Error bounds on the occupation of 7σu in ICl₂⁻

ICl₂⁻ is linear, in the order Cl–I–Cl along z. It has Cl–I = 2.63 Å. Ĥ is the Coulomb Hamiltonian of 10 electrons (50 more are frozen) in 8 orbitals: 3πg⁴ 8σg² 4πu⁴ of Hartree–Fock (RHF) in def2-TZVP (whose core potential replaces a further 28 electrons, not counted in the labels), and the span of their 3 most occupied MP2 natural virtuals. Its rounded integrals define a finite-basis problem, not the continuum one. Energies are in mEh, with totals counted from E(RHF) = −1215.777 Eh. The Fock levels are 3πg −268, 8σg −225, 4πu −208, 7σu 253 and 4πg 648. Percentages are uncertified weights of vectors in excitations i → a of the RHF determinant (only the largest are listed).

ψ is the lowest of 178 ¹Ag states (in D₂h), and A is the occupation of 7σu, the number of electrons in that orbital. Operators are projected on these states. Enclose ⟨A⟩ in ψ from the means E, a and standard deviations σ, Δ of Ĥ, A in trial states φ: the normalized Møller–Plesset wavefunctions through a given order. A sharp floor under the second level may be used. Bounds are rounded outwards. Widths are taken from the printed bounds; other table entries, intermediate steps and diagnostics use unrounded values.

As an exception, ratios quoted in the text come from the printed numbers. Bounds on sin θ are rounded up, and the worst-case cos θ down.

The one-electron matrix of A has the rounded eigenvalues 0 (×7), 1. Filling the unrounded ones from either end with 5 pairs gives A₋ = 0 ≤ A ≤ A₊ = 2. The determinant is an eigenstate of A, with Δ = 0, and its σ² = 146² is 34% 8σg 4πu → 7σu 4πg, 26% 8σg² → 7σu² and 22% 3πg² → 4πg². The second ¹Ag level (93% 4πu² → 7σu²), rounded down, is β = 403. A verified Cholesky factorization of Ĥ − β plus a rank-one term proves that only ψ lies below it (this step needs the whole matrix, and is not timed below).

Write ψ = φ cos θ + χ sin θ, with χ ⊥ φ. Any admixture of levels above β adds to the spread of φ's energy, so (Temple, Eckart) tan θ ≤ σ/(β − E), which for order 1 is 37.24/(403 + 19.1): at worst, sin θ = 0.0879 and cos θ = 0.9961. If B ⪰ 0 has mean b in φ, Cauchy–Schwarz gives ⟨B⟩ ≥ ⟨ψ|B|φ⟩²/b ≥ (b cos θ − Δ sin θ)²/b for a positive bracket (Weinhold). Here a = 0.017 and Δ = 0.1720. For B = A the bracket is 0.017×0.9961 − 0.1720×0.0879 = 0.002, which adds next to nothing to A₋. For B = 2 − A the bracket is 1.983×0.9961 − 0.1720×0.0879 = 1.960, so ⟨A⟩ ≤ 2 − 1.960²/1.983 ≈ 0.063.

The same steps for each trial state, with the milliseconds taken to find it, give:
φ | dimension | ms | E | σ | a | Δ | sin θ ≤ | lower | upper
RHF | 1 | <0.1 | 0.0 | 146 | 0.000 | 0 | 0.341 | A₋ | 0.24
order 1 | 26 | 0.2 | −19.1 | 37.2 | 0.017 | 0.172 | 0.0879 | A₋ | 0.063
order 2 | 138 | 0.2 | −20.4 | 10.5 | 0.027 | 0.218 | 0.0248 | 0.017 | 0.039
order 3 | 178 | 0.3 | −20.5 | 3.54 | 0.0303 | 0.232 | 0.00836 | 0.0265 | 0.0344
order 4 | 178 | 0.4 | −20.5 | 1.35 | 0.0314 | 0.237 | 0.00319 | 0.0299 | 0.0330
order 6 | 178 | 0.6 | −20.5 | 0.260 | 0.03185 | 0.239 | 0.000614 | 0.03155 | 0.03215
order 8 | 178 | 0.8 | −20.5 | 0.0605 | 0.03190 | 0.239 | 0.000143 | 0.03183 | 0.03198

The width at order 8 is 0.47% of 0.0319, the distance from RHF's 0 to the uncertified true 0.0319.

Diagonalization (uncertified) gives E₀ = −20.51 and ⟨A⟩ = 0.031915, and locates the slack. For some of the trial states, the table compares the bound on sin θ that an exact E₀ would allow with the true value, and then shows what the error χ is made of and how much it changes ⟨A⟩:
φ | E − E₀ | Eckart's √((E − E₀)/(β − E₀)) | true sin θ | χ | cosine of χ and (A − a)φ | linear term, sin 2θ ⟨χ, Aφ⟩ | ⟨A⟩ − a
order 1 | 1.4 | 0.058 | 0.042 | 80% doubles | 0.85 | 0.012 | 0.015
order 2 | 0.12 | 0.018 | 0.013 | 84% doubles | 0.82 | 0.0047 | 0.0051
order 3 | 0.015 | 0.0060 | 0.0050 | 87% doubles | 0.66 | 0.0015 | 0.0016
order 4 | 0.0026 | 0.0025 | 0.0022 | 90% doubles | 0.48 | 0.00049 | 0.00050
order 6 | 0.00012 | 0.00054 | 0.00051 | 94% doubles | 0.27 | 6.5×10⁻⁵ | 6.6×10⁻⁵

At order 2, the bound on sin θ is 1.9 times the truth: it allows for an error only 424 above E₀, while the root-mean-square excitation is 791.

With order 8's sin θ ≤ 0.000143, other observables are bounded too:
observable | range | RHF | a | Δ | lower | upper
quadrupole moment Θ_zz, ½Σq(3z² − r²) over all charges q, about the centre of nuclear charge (in ea₀²) | [−56, 50] | −24.2862 | −23.6727 | 14.5 | −23.6769 | −23.6685
spatial extent, Σr² over the 10 active electrons, about the centre of nuclear charge (in a₀²) | [167.6, 256.4] | 231.6255 | 231.0822 | 10.5 | 231.0791 | 231.0852